Grand potential of free fermions on the stacked triangular lattice at T = 1

The infinite stacked triangular lattice has a site at each integer (r₁,r₂,r₃). Bonds join sites that differ by (1,0,0), (0,1,0), (0,0,1) or (1,−1,0). Spinless fermions hop with the one-particle matrix h, whose elements are −1 on every bond, with site energies 1 measured from the chemical potential. With Boltzmann's constant 1, bound W = 1/2 − T ln 2 − Ω, where Ω is the grand potential per site.

Bounds are rounded outwards (lower ones down, upper ones up), and the gaps between them come from the printed numbers.

Over h's eigenvalues ε, Ω = ⟨ε⟩/2 − T⟨ln 2cosh(ε/2T)⟩. So W is the mean of g(x) = ln cosh((1/2)√x) over the spectrum of x = h². As a sum of T ln(1 + x/ν²) over Matsubara frequencies ν, g has derivatives of alternating sign. The largest absolute row sum of h is 9, so x ≤ 81.

Summing the squares in a row of hᵏ gives the diagonal of h²ᵏ.
h²: 9×1² = 9; h⁴: 9² + 20×2² + 8×1² = 169; h⁶: 2×24² + 6×18² + 13² + 12×6² + 44×3² + 8×1² = 4101; h⁸: 169² + 18×60² + 2×46² + 2×40² + 6×28² + 48×12² + 12×8² + 18×6² + 50×4² + 8×1² = 114633.

For k = 0, 1, …, the moments mₖ = ⟨xᵏ⟩ begin 1, 9, 169, 4101, 114633, 3533809, 117483301, 4150948881. The means of (81 − x)xᵏ begin 72, 560, 9588, 217548, 5751464, 168755228.

A Gauss, Radau or Lobatto rule replaces the spectrum by a few weighted nodes with the same moments up to order K, fixing none, one or both ends of x's range as nodes. The others are the roots of a polynomial that is orthogonal under the weight which vanishes at those ends. The rule integrates a Hermite interpolant of g, whose remainder has one sign, so rules with a node at 0 give lower bounds and the others upper bounds.
K = 1: Lobatto gives (8/9) g(0) + (1/9) g(81), so W ≥ 0.422.
   Gauss gives g(9), so W ≤ 0.856.
K = 2: Radau gives (88/169) g(0) + (81/169) g(169/9), so W ≥ 0.712.
   Radau gives (648/659) g(70/9) + (11/659) g(81) ≈ 0.748 + 0.064, so W ≤ 0.812.
K = 3: Lobatto gives 0.4851 g(0) + 0.5120 g(2397/140) + 0.002881 g(81) ≈ 0 + 0.7125 + 0.0110, so W ≥ 0.723.
   Gauss, from the roots of 22x² − 645x + 2087, gives 0.75827 g(3.7035) + 0.241726 g(25.6147) ≈ 0.30734 + 0.44568, so W ≤ 0.754.
K = 4: Radau, from the roots of 2087x² − 84657x + 638694, gives 0.3593 g(0) + 0.51497 g(10.019) + 0.12573 g(30.545) ≈ 0 + 0.47935 + 0.26079, so W ≥ 0.7401.
   Radau, from the roots of 23546x² − 643386x + 1868571, gives 0.726560 g(3.30372) + 0.27289 g(24.021) + 0.0005504 g(81) ≈ 0.26604 + 0.48160 + 0.00210, so W ≤ 0.7498.
K = 5: Lobatto, from the roots of x² − 37.9625x + 261.493, gives 0.3379 g(0) + 0.51088 g(9.0417) + 0.15112 g(28.921) + 0.0001278 g(81) ≈ 0 + 0.4386 + 0.3023 + 0.0005, so W ≥ 0.7414.
   Gauss, from the roots of 57371x³ − 3091075x² + 39953067x − 72464399, gives 0.60343 g(2.1603) + 0.33784 g(16.692) + 0.0587284 g(35.0259) ≈ 0.15010 + 0.46160 + 0.13324, so W ≤ 0.7450.

Gaps are relative to the last row's midpoint, W ≈ 0.744, and some odd K are skipped.
K | W ≥ | W ≤ | gap/W
6 | 0.7432 | 0.7446 | 0.19%
7 | 0.74339 | 0.74389 | 0.067%
8 | 0.74364 | 0.74383 | 0.026%
10 | 0.743703 | 0.743729 | 0.0035%
12 | 0.7437112 | 0.7437152 | 0.00054%
14 | 0.74371244 | 0.74371304 | 8.1×10⁻⁵%
These rules and 14 exact moments took 0.1 s. The high-temperature series begins 9/8 − 169/192 + 1367/960 − 216529/71680 ≈ −1.352, with growing terms from the second on. At K = 8, knowing only x ≤ 162 gives W ≤ 0.74386, and having no ceiling W ≤ 0.74389, which multiply the gap by 1.2 and 1.3.

Now reverse the hopping's sign on the (0,1,0) bonds.
h²: 9×1² = 9; h⁴: 9² + 6×4² + 20×2² + 8×1² = 265; h⁶: 37² + 6×30² + 2×24² + 18×12² + 6×9² + 12×6² + 38×3² + 8×1² = 11781.
The moments become 1, 9, 265, 11781, 626697, 36666289, …, first differing at m₂. With the same K for both models, it takes K = 3 to prove that this raises Ω, by W ≤ 0.708 against the old bound, W ≥ 0.723.